A spin-8 Bose gas with collision energies 0, 2, 2, 3, 5, 3, 6, 5, 6: bounds for all particle numbers

N bosons of spin f = 8 share one spatial mode, so each has 17 states. With n_F the number of pairs of total spin F = 0, 2, 4, 6, 8, 10, 12, 14, 16,
H = 2 n₂ + 2 n₄ + 3 n₆ + 5 n₈ + 3 n₁₀ + 6 n₁₂ + 5 n₁₄ + 6 n₁₆.
Bound the ground-state energy E_N for every N, and the energy per pair e = lim 2E_N/N².

Bounds are rounded outwards (lower ones down, upper ones up), and the certificate's constant and x_F terms down. Gaps and percentages come from the printed numbers, and pair fractions are rounded to sum to 1.

The energy per pair is linear in the fractions x_F of pairs with each F, and any condensate bounds it from above. In one Zeeman state the x_F are squared Clebsch–Gordan coefficients, and the energies are about 6 for |8⟩, 5.516 for |7⟩, 5.749 for |6⟩, 4.975 for |5⟩, 5.167 for |4⟩, 4.817 for |3⟩, 4.541 for |2⟩, 4.434 for |1⟩ and 4.286 for |0⟩. The lowest has x = (1/17, 24/323, 324/4199, 600/7429, 490/5681, 3528/37145, 23716/215441, 163592/1151495, 1840410/6678671). Among all superpositions of two Zeeman states, the following have the two lowest interior minima. The state √p |8⟩ + √(1 − p) |−8⟩ has at most 6 p² + 6 (1 − p)² + 3.9203810 p(1 − p), which is at most 3.980096 at p = 1/2. The state √p |1⟩ + √(1 − p) |−1⟩ has at most 4.4344663 p² + 4.4344663 (1 − p)² + 7.8254927 p(1 − p), which is at most 4.173607 at p = 1/2. A search over all 17 amplitudes finds nothing below the best of these, so e ≤ 3.980096, with x ≈ (0.0588, 0.2064, 0.1610, 0.0607, 0.0119, 0.0012, <10⁻⁴, <10⁻⁴, 0.5000).

For k = 1, …, 16, the rank-k multipole's square, N + 2 Σ R_k(F) n_F with the 6j symbol R_k(F) = 17{8 8 F; 8 8 k}, isn't negative. So G_k = Σ R_k(F) x_F ≥ −1/(N − 1), which tends to 0. Minimizing over the x_F under such conditions bounds e from below. Start from e ≥ 0 at x₀ = 1, and each time impose the violated one that gains most. Only the closest runners-up are named, and bounds come from the unrounded minima.
1. G₁ = (−72 x₀ − 69 x₂ − 62 x₄ − 51 x₆ − 36 x₈ − 17 x₁₀ + 6 x₁₂ + 33 x₁₄ + 64 x₁₆)/72 is −1 there. Imposing G₁ ≥ 0 gives e ≥ 3.176470, at x₀ = 8/17 and x₁₆ = 9/17. In its place, G₃ (which was −1.0) would give 2.278914, G₅ (which was −1.0) would give 1.561232 and G₉ (which was −1.0) would give 1.543147.
2. G₉ = (−17480 x₀ + 5175 x₂ + 690 x₄ − 3915 x₆ + 5084 x₈ − 5309 x₁₀ + 5110 x₁₂ + 2761 x₁₄ + 64 x₁₆)/17480 is −0.469 there. Imposing G₉ ≥ 0 gives e ≥ 3.731450, at x₀ ≈ 0.156, x₂ ≈ 0.163 and x₁₄ ≈ 0.681. In its place, G₅ (which was −0.38) would give 3.675652, G₁₅ (which was −0.47) would give 3.620604 and G₁₃ (which was −0.47) would give 3.514846.
3. G₃ = (−1596 x₀ − 1211 x₂ − 469 x₄ + 301 x₆ + 714 x₈ + 505 x₁₀ − 231 x₁₂ − 735 x₁₄ + 784 x₁₆)/1596 is −0.593 there. Imposing G₃ ≥ 0 gives e ≥ 3.888163, at x₂ ≈ 0.261, x₁₀ ≈ 0.318, x₁₄ ≈ 0.115 and x₁₆ ≈ 0.306. In its place, G₁₅ (which was −0.18) would give 3.774614.
4. G₁₄ ≈ x₀ − 0.182 x₂ − 0.2851 x₄ + 0.3483 x₆ + 0.2886 x₈ + 0.0667 x₁₀ + 0.0055 x₁₂ + 0.0001 x₁₄ + 5×10⁻⁷ x₁₆ is −0.0263 there. Imposing G₁₄ ≥ 0 gives e ≥ 3.912297, at x₀ ≈ 0.042, x₂ ≈ 0.317, x₈ ≈ 0.011, x₁₀ ≈ 0.186 and x₁₆ ≈ 0.444. In its place, G₁₀ (which was −0.14) would give 3.897171.
5. G₅ = (−65208 x₀ − 28457 x₂ + 18326 x₄ + 24409 x₆ − 8844 x₈ − 21593 x₁₀ + 14586 x₁₂ + 5577 x₁₄ + 10816 x₁₆)/65208 is −0.170 there. Imposing G₅ ≥ 0 gives e ≥ 3.975410, at x₀ ≈ 0.053, x₂ ≈ 0.221, x₄ ≈ 0.142, x₆ ≈ 0.078, x₁₀ ≈ 0.007 and x₁₆ ≈ 0.499. In its place, G₁₅ (which was −0.094) would give 3.967594.
6. G₁₂ ≈ x₀ − 0.4939 x₂ + 0.3465 x₄ − 0.2138 x₆ − 0.008 x₈ + 0.343 x₁₀ + 0.0961 x₁₂ + 0.0055 x₁₄ + 4×10⁻⁵ x₁₆ is −0.021 there. Imposing G₁₂ ≥ 0 gives e ≥ 3.980036, at x₀ ≈ 0.059, x₂ ≈ 0.206, x₄ ≈ 0.161, x₆ ≈ 0.061, x₈ ≈ 0.012, x₁₀ ≈ 0.001 and x₁₆ ≈ 0.500. In its place, G₁₀ (which was −0.018) would give 3.979809.
All 16 now hold. As Σ x_F = 1,
2 x₂ + 2 x₄ + 3 x₆ + 5 x₈ + 3 x₁₀ + 6 x₁₂ + 5 x₁₄ + 6 x₁₆ ≥ 3.9800361 + 1.683478 G₁ + 3.202706 G₉ + 0.9294752 G₃ + 1.945285 G₁₄ + 0.3329115 G₅ + 0.2232484 G₁₂ + 0.9712963 x₁₂ + 0.1405742 x₁₄,
so for every N, 3.9800361 N(N − 1) − 8.3171041 N ≤ 2E_N ≤ 3.980096 N(N − 1). This certificate is rounded.

Unrounded, the best condensate has, for k ≤ 8, G₁ = 0, G₂ ≈ 0.70, G₃ = 0, G₄ ≈ 0.30, G₅ = 0, G₆ ≈ 0.079, G₇ = 0, G₈ ≈ 0.012. With its energy rounded up to 3.980096, the excess of 0.0000599 over 3.9800361 comes from the certificate's terms (multiplier times value in the unrounded state), led by 0.9712963·5.16×10⁻⁵ for x₁₂ (84%) and 0.2232484·3.51×10⁻⁵ for G₁₂ (13%).

Any q of the bosons have at least the q-particle ground energy, so that energy per pair also bounds e. It can be taken for the plain H, or after subtracting the best multiples of the G_k.
q | levels | e ≥, plain | e ≥, with G_k | gap | time
2 | 9 | 0.000000 | 3.980036 | 0.0093% | 3 ms
3 | 41 | 2.845532 | 3.980036 | 0.0093% | 0.5 s
4 | 177 | 2.845532 | 3.980040 | 0.0087% | 3 s
Gaps are shares of 236/51 − 3.980096, the gain over the mean pair energy. So 3.980040 ≤ e ≤ 3.980096, with the lower bound from the row q = 4, whose own certificate isn't printed. With the energy capped at that upper bound, the linear program proves that the optimal condensate has 0.058 ≤ x₀ and a spin per boson, √(72 G₁), of at most 0.05.

At finite N, the bounds on E_N are:
N | ≥ (same certificate) | ≥ (linear program at this N) | ≤ (diagonalization) | ≤ (condensate)
4 | 7.2 | 15.5 | 17.1 | 23.9
5 | 19.0 | 29.1 | 33.7 | 39.9
6 | 34.7 | 46.6 | 50.6 | 59.8
8 | 78.1 | 93.2 | 99.8 | 111.5